Casimir bounds for Fe₁₁ as a polyhedron of 14 triangles and 2 quadrilaterals

All 11 sites are Fe³⁺ (s = 5/2). H = Σ J Sᵢ·Sⱼ over 25 bonds (model values, cm⁻¹):
J = 60 on 1–2, 1–4, 2–6, 2–9, 3–5, 3–6, 4–5, 4–9, 5–7, 5–11, 6–7, 6–8, 8–9, 8–10, 9–11, 10–11
J = 20 on 1–9, 2–3, 2–8, 3–4, 4–11, 5–6, 7–8, 7–11, 9–10
Bound E₀, the lowest of its 3.6×10⁸ energies, by splitting H into solvable pieces.

Bounds, including those in the coupled state's steps, are rounded outwards (lower ones down, upper ones up). Gaps, the slack and its shares come from the printed numbers.

If H is a sum of pieces, E₀ is at least the sum of their lowest eigenvalues. S(A) sums the spins on the sites A, so S(A)² = Σ s(s+1) + 2Σ Sᵢ·Sⱼ. Two such spins of sizes a and b, coupled to c (written a ⊗ b → c), have S(A)·S(B) = [c(c+1) − a(a+1) − b(b+1)]/2. Images are under the 4 symmetries generated by (2 4)(5 6)(8 11) and (1 10)(2 8)(3 7)(4 11).

Minimizing each bond, E₀ ≥ −16×60×(5/2)×(5/2 + 1) − 9×20×(5/2)×(5/2 + 1) = −9975. That would need S₉·S(1,2,4,8,10,11) = −6×8.75 = −52.5, below its minimum −40.

A star is a site with some of its neighbours. A linear program shares the couplings among stars:
  20 S₉·S(1,2,4,8,10,11) ≥ −20×(5/2)×(15 + 1) = −800
  10 S₂·S(1,3,6,8,9) ≥ −10×(5/2)×(25/2 + 1) = −337.5; likewise S₄·S(1,3,5,9,11), S₈·S(2,6,7,9,10) and S₁₁·S(4,5,7,9,10)
  10 S₅·S(3,4,6,7,11) ≥ −10×(5/2)×(25/2 + 1) = −337.5; likewise S₆·S(2,3,5,7,8)
  10 S₃·S(2,4,5,6) ≥ −10×(5/2)×(10 + 1) = −275; likewise S₇·S(5,6,8,11)
  40 S₅·S(3,4,7,11) ≥ −40×(5/2)×(10 + 1) = −1100; likewise S₆·S(2,3,7,8)
  30 S₉·S(2,4,8,11) ≥ −30×(5/2)×(10 + 1) = −825
  50 S₁·S(2,4) ≥ −50×(5/2)×(5 + 1) = −750; likewise S₁₀·S(8,11)
Pairs in several pieces get their full J: 50 + 10 = 60 on 1–2; 2×10 = 20 on 2–3, 2–8, 5–6; 40 + 2×10 = 60 on 2–6, 3–5; 30 + 20 + 10 = 60 on 2–9 (and pairs equivalent by symmetry). So E₀ ≥ −800 − 4×337.5 − 2×337.5 − 2×275 − 2×1100 − 825 − 2×750 = −7900. No weights do better: ⟨Sᵢ·Sⱼ⟩ = −7.5 on 1–2, 3–5; −6.25 on 1–9, 2–3, 2–6, 5–6; −6.875 on 2–8, 2–9 (and images) obeys all such inequalities at this energy. But it makes S(3,5,6)² = 26.25 + 2×(−2×7.5 − 6.25) = −16.25, below its minimum 0.75.

Adding triangles:
  30 S₅·S(3,4,7,11) ≥ −30×(5/2)×(10 + 1) = −825; likewise S₆·S(2,3,7,8)
  20 S₉·S(2,4,8,11) ≥ −20×(5/2)×(10 + 1) = −550
  10 S₂·S(1,6,9) ≥ −10×(5/2)×(15/2 + 1) = −212.5; likewise S₄·S(1,5,9), S₈·S(6,9,10) and S₁₁·S(5,9,10)
  40 S₁·S(2,4) ≥ −40×(5/2)×(5 + 1) = −600; likewise S₁₀·S(8,11)
  5 S(1,2,9)² ≥ 5×(1/2)×(3/2) = 3.75; likewise S(1,4,9)², S(8,9,10)² and S(9,10,11)²
  10 S(2,3,6)² ≥ 10×(1/2)×(3/2) = 7.5; likewise S(3,4,5)², S(5,7,11)² and S(6,7,8)²
  10 S(2,8,9)² ≥ 10×(1/2)×(3/2) = 7.5; likewise S(4,9,11)²
  5 S(3,5,6)² ≥ 5×(1/2)×(3/2) = 3.75; likewise S(5,6,7)²
Pairs in several pieces get their full J: 40 + 2×10 = 60 on 1–2; 2×10 = 20 on 1–9, 5–6; 30 + 20 + 10 = 60 on 2–6, 3–5; 2×20 + 2×10 = 60 on 2–9 (and pairs equivalent by symmetry). Subtract the squares' s(s+1) terms, 270×8.75 = 2362.5. So E₀ ≥ −2×825 − 550 − 4×212.5 − 2×600 + 4×3.75 + 4×7.5 + 2×7.5 + 2×3.75 − 2362.5 = −6545. Bicliques such as S(2,4)·S(1,3,9) gain nothing.

S(A)², S(B)² and S(A)·S(B) commute, so mixed pieces are solvable too, bonded or not:
  −2 S(2,8)·S(3,4,5,11) − 3.5 S(2,8)² + 2 S(3,4,5,11)² is least at 5 ⊗ 2 → 7: −2×10 − 3.5×30 + 2×6 = −113 [4 images]
  10 S₅·S(3,4,6,7,11) + 2 S(3,4,6,7,11)² is least at 5/2 ⊗ 11/2 → 3: 10×(−16.25) + 2×35.75 = −91 [2 images]
  42 S₅·S(3,4,7,11) + 7 S(3,4,7,11)² is least at 5/2 ⊗ 7 → 9/2: 42×(−20) + 7×56 = −448 [2 images]
  46 S₉·S(2,4,8,11) + 4 S(2,4,8,11)² is least at 5/2 ⊗ 10 → 15/2: 46×(−27.5) + 4×110 = −825
  20 S₁·S(2,4,9) + 7 S(2,4,9)² is least at 5/2 ⊗ 7/2 → 1: 20×(−11.25) + 7×15.75 = −114.75 [2 images]
  40 S₁·S(2,4) − 7 S(2,4)² is least at 5/2 ⊗ 5 → 5/2: 40×(−15) − 7×30 = −810 [2 images]
  −20 S₂·S₇ ≥ −20×(5/2)×(5/2) = −125; likewise S₃·S₈, S₃·S₁₁ and S₄·S₇
  −36 S₃·S₇ ≥ −36×(5/2)×(5/2) = −225
Pairs in several pieces get their full J: 40 + 20 = 60 on 1–2; 14 + 2×4 − 2 = 20 on 2–3; 14 + 8 − 4×2 − 14 = 0 on 2–4; 4 − 2×2 = 0 on 2–5; 42 + 10 + 2×4 = 60 on 2–6, 3–5; 14 + 2×4 − 2 − 20 = 0 on 2–7; 14 + 8 + 3×4 − 2×7 = 20 on 2–8; 46 + 14 = 60 on 2–9; 8 − 4×2 = 0 on 2–11; 2×14 + 2×4 − 36 = 0 on 3–7; 2×10 = 20 on 5–6 (and pairs equivalent by symmetry). Subtract the squares' s(s+1) terms, 110×8.75 = 962.5. So E₀ ≥ −4×113 − 2×91 − 2×448 − 825 − 2×114.75 − 2×810 − 4×125 − 225 − 962.5 = −5892.

Any state's mean energy bounds E₀ from above. A collinear state with 2, 3, 4, 7, 8, 11 down frustrates 1–9, 2–3, 2–8, 3–4, 4–11, 5–6, 7–8, 7–11, 9–10 and gives −16×375 + 9×125 = −4875. In a coupled state Sᵢ acts as gᵢS(A) (projection theorem), with g = 1 at first. Joining A to B adds the energy K times the product S(A)·S(B), where K = Σ J gᵢgⱼ over the bonds between them:
  Align S(2,4) to 5: g = 1/2.
  Align S(3,7) to 5: g = 1/2.
  Align S(5,6) to 5: g = 1/2, inner bonds 20×6.25 = 125.
  Align S(8,11) to 5: g = 1/2.
  S₁ with S(2,4), 5/2 ⊗ 5 → 5/2: product (8.75 − 8.75 − 30)/2 = −15, K = 2×60×(1/2) = 60, energy −900; g scales by (8.75 − 15)/8.75 = −5/7 and 12/7.
  S(8,11) with S₁₀, 5 ⊗ 5/2 → 5/2: product (8.75 − 30 − 8.75)/2 = −15, K = 2×60×(1/2) = 60, energy −900; g scales by (30 − 15)/8.75 = 12/7 and −5/7.
  S(1,2,4) with S(8,10,11), 5/2 ⊗ 5/2 → 5: product (30 − 8.75 − 8.75)/2 = 6.25, K = 2×20×(6/7)×(6/7) = 1440/49, energy 9000/49; g scales by 1/2 and 1/2.
  S(1,2,4,8,10,11) with S₉, 5 ⊗ 5/2 → 5/2: product (8.75 − 30 − 8.75)/2 = −15, K = 2×20×(−5/14) + 4×60×(3/7) = 620/7, energy −9300/7; g scales by (30 − 15)/8.75 = 12/7 and −5/7.
  S(1,2,4,8,9,10,11) with S(3,7), 5/2 ⊗ 5 → 15/2: product (63.75 − 8.75 − 30)/2 = 12.5, K = 4×20×(1/2)×(36/49) = 1440/49, energy 18000/49; g scales by (8.75 + 12.5)/63.75 = 1/3 and 2/3.
  S(1,2,3,4,7…11) with S(5,6), 15/2 ⊗ 5 → 5/2: product (8.75 − 63.75 − 30)/2 = −42.5, K = 4×60×(12/49)×(1/2) + 4×60×(1/3)×(1/2) = 3400/49, energy < −2948.97.
So E₀ ≤ 125 − 2×900 + 9000/49 − 9300/7 + 18000/49 − 2948.97 < −5401.5, with S = 5/2.

method | certified E₀ | relative gap to −5529.6
25 bonds | ≥ −9975.0 | 80%
+ 243 stars | ≥ −7900.0 | 43%
+ 14 triangles | ≥ −6545.0 | 18%
+ 23 bicliques | ≥ −6545.0 | 18%
18 pieces as above | ≥ −5892.0 | 6.6%
best mixed pieces found on pairs, ≤ 6 connected sites, stars or bicliques (0.2 s) | ≥ −5635.9 | 1.9%
SDP, ⟨O†O⟩ ≥ 0 for O linear in the spins (20 moments, <0.1 s) | ≥ −6825.1 | 23%
SDP, O quadratic (456 moments, 0.4 s) | ≥ −5541.4 | 0.21%
collinear | ≤ −4875.0 | 12%
coupled | ≤ −5401.5 | 2.3%
matrix-product state (80 multiplets kept, S = 5/2, 3 s) | ≤ −5529.6 | 0

Uncertified ⟨Sᵢ·Sⱼ⟩, averaged over images, in the matrix-product state (coupled state in brackets): −7.34 (−7.50) on 1–2, 5.86 (5.36) on 1–9, 5.54 (4.59) on 2–3, −6.42 (−5.20) on 2–6, 5.54 (4.59) on 2–8, −6.64 (−6.43) on 2–9, −6.88 (−7.08) on 3–5, 5.95 (6.25) on 5–6. The last split's slack, −5529.6 + 5892 = 362.4, divides among its pieces by how far their means in that state (from unrounded correlations) exceed their minima:
piece | mean | minimum | share with images
42 S₅·S(3,4,7,11) + 7 S(3,4,7,11)² | −393 | −448 | 30%
−2 S(2,8)·S(3,4,5,11) − 3.5 S(2,8)² + 2 S(3,4,5,11)² | −88 | −113 | 28%
−20 S₂·S₇ | −114 | −125 | 12%
20 S₁·S(2,4,9) + 7 S(2,4,9)² | −93 | −114.75 | 12%
40 S₁·S(2,4) − 7 S(2,4)² | −795 | −810 | 8%
10 S₅·S(3,4,6,7,11) + 2 S(3,4,6,7,11)² | −81.5 | −91 | 5%
46 S₉·S(2,4,8,11) + 4 S(2,4,8,11)² | −809 | −825 | 4%
−36 S₃·S₇ | −223.4 | −225 | <0.5%
Rounding makes the shares total 99%.